Contact forces on a line: energy bounds for AAB, ABB and AABB with masses 2 : 1

Particles on a continuous line, at zero total momentum, have H = Σpᵢ²/2mᵢ − Σgᵢⱼ δ(xᵢ − xⱼ), with ħ = 1, masses m_A = 2 and m_B = 1, and couplings g_AA = 0, g_AB = 4 and g_BB = 1. Like particles are bosons. Bound the bottom E of the spectrum of AAB, ABB and AABB, and test its stability.

Bounds given as decimals are rounded outwards (lower ones down, upper ones up), and decimal values of ε down. Percentages come from the printed numbers.

Pairs. If the kinetic energy is shared out as Σaᵢⱼpᵢⱼ², with pᵢⱼ conjugate to xᵢ − xⱼ, each attractive pair contributes at least −g²/4a. With μ the reduced mass, the naive a = 1/[2μ(N − 1)], for N particles, drops the pairs' overall motion, and Hall and Post's a = (mᵢ + mⱼ)/(2μΣm) does not. Their optimized version also mixes spectators' momenta into each pᵢⱼ (particles are numbered alphabetically). Percentages are gaps to the best upper bound, relative to its size.
For AAB, the attractive pairs AB get a = 3/8 and E ≥ 2 × (−32/3) = −64/3 (85%), or a = 9/20 and E ≥ 2 × (−80/9) = −160/9 (54%). With p₁₃ = (p₁ − p₃)/2 − (2/17)p₂, the shares can be a = 0.65414, rounded down, and E ≥ −12.23 (5.9%).
For ABB, the attractive pairs AB and BB get a = (3/8, 1/2) and E ≥ 2 × (−32/3) − 1/2 = −131/6 (75%), or a = (9/16, 1/2) and E ≥ 2 × (−64/9) − 1/2 = −265/18 (18%). With p₁₂ = (p₁ − p₂)/2 + (3/11)p₃ and p₂₃ = (p₂ − p₃)/2, the shares can be a = (0.6639, 0.2071), rounded down, and E ≥ −13.26 (6.2%).
For AABB, the attractive pairs AB and BB get a = (1/4, 1/3) and E ≥ 4 × (−16) − 3/4 = −259/4 (124%), or a = (3/8, 1/3) and E ≥ 4 × (−32/3) − 3/4 = −521/12 (50%). With p₁₃ = (p₁ − p₃)/2 + (1/226)p₂ + (33/226)p₄ and p₃₄ = (p₃ − p₄)/2, the shares can be a = (0.5089, 0.1504), rounded down, and E ≥ −33.11 (14%).

Orderings. Cut space into the orderings of the particles, and split each contact's g into shares y and y′ for the two orderings that meet there. In one ordering, give the particles numbers u that step up by y from left to right. Completing the squares |∂ᵢΨ + 2mᵢuᵢΨ|², with Σmu shifted to 0, absorbs those shares and leaves the energy ε = −2[Σmu² − (Σmu)²/Σm], so E ≥ min ε. One choice is y = g/2. Another is Barta's, 2mᵢuᵢ = −∂ᵢ ln ψ for ψ = exp(−Σκᵢⱼ|xᵢ − xⱼ|) with κ = μg, and then ε is ψ's local energy. Mirror images are counted together.
For AAB, κ = 0 (AA) and 8/3 (AB).
ordering | ε for y = g/2 | 2mu from ψ | its ε
AAB | −32/5 | −8/3, −8/3, 16/3 | −160/9
ABA | −32 | −8/3, 0, 8/3 | −32/9
Halving is limited by ABA, where u = (0, 2, 4) and E ≥ −2[36 − 10²/5] = −32 (177%). Barta's choice is limited by AAB, and gives E ≥ −160/9 (54%).
For ABB, κ = 8/3 (AB) and 1/2 (BB).
ordering | ε for y = g/2 | 2mu from ψ | its ε
ABB | −83/8 | −16/3, 13/6, 19/6 | −521/36
BAB | −16 | −19/6, 0, 19/6 | −361/36
Halving is limited by BAB, where u = (0, 2, 4) and E ≥ −2[24 − 8²/4] = −16 (28%). Barta's choice is limited by ABB, and gives E ≥ −521/36 (16%).
For AABB, κ = 0 (AA), 8/3 (AB) and 1/2 (BB).
ordering | ε for y = g/2 | 2mu from ψ | its ε
AABB | −55/4 | −16/3, −16/3, 29/6, 35/6 | −515/12
ABAB | −176/3 | −16/3, −1/2, 0, 35/6 | −97/4
ABBA | −163/4 | −16/3, −1/2, 1/2, 16/3 | −521/36
BAAB | −16 | −35/6, 0, 0, 35/6 | −1225/36
Halving is limited by ABAB, where u = (0, 2, 4, 6) and E ≥ −2[72 − 16²/6] = −176/3 (103%). Barta's choice is limited by AABB, and gives E ≥ −515/12 (48%).

Best shares. Maximizing min ε, with y + y′ ≥ g at each contact, is a convex problem, whose solution is rounded here. The last column compares its multipliers with the orderings' probabilities in the best one-term trial state, each rounded so that they add up to 1. For AAB:
ordering | y | ε | probability
AAB | 0, 2.76 | −12.19 | 0.691 / 0.593
ABA | 1.24, 1.24 | −12.31 | 0.309 / 0.407
So E ≥ −12.31, and with six decimals in y, E ≥ −12.23 (5.9%, 0.05 s).
For ABB:
ordering | y | ε | probability
ABB | 2.23, 0.5 | −12.56 | 0.588 / 0.559
BAB | 1.77, 1.77 | −12.54 | 0.412 / 0.441
So E ≥ −12.56, and with six decimals in y, E ≥ −12.543 (0.42%, 0.01 s).
For AABB:
ordering | y | ε | probability
AABB | 0, 3.06, 0.5 | −29.47 | 0.304 / 0.253
ABAB | 1.29, 0.94, 2.34 | −29.49 | 0.347 / 0.373
ABBA | 1.66, 0.5, 1.66 | −29.44 | 0.129 / 0.171
BAAB | 2.71, 0, 2.71 | −29.38 | 0.220 / 0.203
So E ≥ −29.49, and with six decimals in y, E ≥ −29.46 (1.9%, 0.02 s).

Upper bounds. The state exp(−Σ c × gap between neighbours) is continuous if each rate c depends only on the two groups that the gap separates, and an ordering then has weight Π1/c, as does its mirror image.
For AAB, ψ has c = 8/3 (A|AB) and 16/3 (B|AA), and the weighted mean of its ε gives E ≤ −32/3. Rates (3.5, 4.8) give −11.38, and a sum of six such terms gives −11.55 (0.2 s).
For ABB, ψ has c = 16/3 (A|BB) and 19/6 (B|AB), and the weighted mean of its ε gives E ≤ −1045/84. Rates (5.2, 3.3) give −12.478, and a sum of six such terms gives −12.491 (0.2 s).
For AABB, ψ has c = 16/3 (A|ABB), 35/6 (B|AAB), 32/3 (AA|BB) and 35/6 (AB|AB), and the weighted mean of its ε gives E ≤ −27.90. Rates (6.1, 5.6, 9.9, 6.7) give −28.68, and a sum of six such terms gives −28.92 (2.7 s).

Result. The same method bounds the fragments, whose energies are the break-up thresholds. For AAB, −12.23 ≤ E ≤ −11.55. The thresholds obey E(AB) ≥ −16/3 and E(AA) ≥ 0, so AAB is stable by at least 6.2. For ABB, −12.543 ≤ E ≤ −12.491. The thresholds obey E(AB) ≥ −16/3 and E(BB) ≥ −1/4, so ABB is stable by at least 7.1. For AABB, −29.46 ≤ E ≤ −28.92. The thresholds obey E(ABB) ≥ −12.55, E(AAB) ≥ −12.23, E(AB) + E(AB) ≥ −10.67 and E(BB) + E(AA) ≥ −0.25, so AABB is stable by at least 16.